Exactly solvable pieces for the mixed-spin (1, 1/2) Heisenberg model on the Lieb lattice

Spins 1 (A sites) and 1/2 (B sites) sit on the infinite Lieb lattice (a square lattice with an extra site on every bond). Its 2D cell has three sites (A, B1, B2), and B1(0,1) is B1 shifted by (0,1) cells. Each cell's four bonds are equivalent, with J = 1: A–B1, A–B1(0,1), A–B2, A–B2(1,0).
H = Σ J Sᵢ·Sⱼ counts each bond once, with ħ = 1. Bound the ground-state energy per site, e.

Decimal bounds are rounded outwards (lower ones down, upper ones up). Gaps and percentages come from the printed numbers.

Let c be the mean of ⟨S·S⟩ over the bonds. There are 4/3 bonds per site, so e = (4/3)c. An operator inequality on a small piece, averaged over its symmetry copies, constrains c in any state. Minimizing e under such constraints gives a lower bound. A piece's sites are numbered as listed, and a sum of spins shares its letter with its quantum number.

Single bonds allow −1 ≤ c ≤ 1/2 for spins 1/2 and 1, so e ≥ −4/3, with the optimum c = −1.

Stars.
(a) On the two-arm star {B1, A, A(0,−1)}, K = S₂+S₃ and T = S₁+K give S₁·K = (1/2)T(T+1) − (1/2)K(K+1) − 3/8, with minimum −3/2 at (K, T) = (2, 3/2) (next −1 at (1, 1/2), then 0 at (0, 1/2)). Its two bonds give 2c ≥ −3/2, which the last optimum's −2 violates.
By (a), e = (2/3)(2c) ≥ −1, now at c = −3/4.

Trial states give upper bounds.
Put B1 and B2 down and A up in every cell. Then 4 of 4 bonds are antiparallel, so c = −1/2 and e ≤ −2/3 < −0.6666.
On each antiparallel bond, with i up and j down, now apply exp(−2iθ SˣᵢSʸⱼ), and write s = sin θ, u = cos θ. These gates commute, and a partner of spin S shortens a site's mean spin by u^(2S). Summing 2S over a site's partners gives m = 4. With g = uᵐ⁻¹, a gated bond's ⟨S·S⟩ is multiplied by gᵢgⱼ + s(gᵢ + gⱼ):
  c = −(1/2)u⁶ − su³
At s = 0.27, c ≈ −0.6394 and e ≤ −0.8525.
Or isolate the two-arm star {A, B1, B2}, repeated in every cell. Rotation-averaged ground states make all other bonds vanish. On {A, B1, B2}, K = S₂+S₃ and T = S₁+K give S₁·K = (1/2)T(T+1) − (1/2)K(K+1) − 1, with minimum −2 at (K, T) = (1, 0). So e ≤ (−2)/3 = −2/3 < −0.6666.

Each row keeps the pieces above it, except in the last column. Gaps run from the exact fractions above to the −0.8525 of the gated state, relative to its magnitude.
pieces added | inequalities kept for these pieces (the strongest for each left side) | e ≥ | gap | e ≥ from these and single bonds
single bonds | 2 | −1.3334 | 56% | −1.3334
stars | 1 | −1.0000 | 17% | −1.0000

So −1.0000 ≤ e ≤ −0.8525.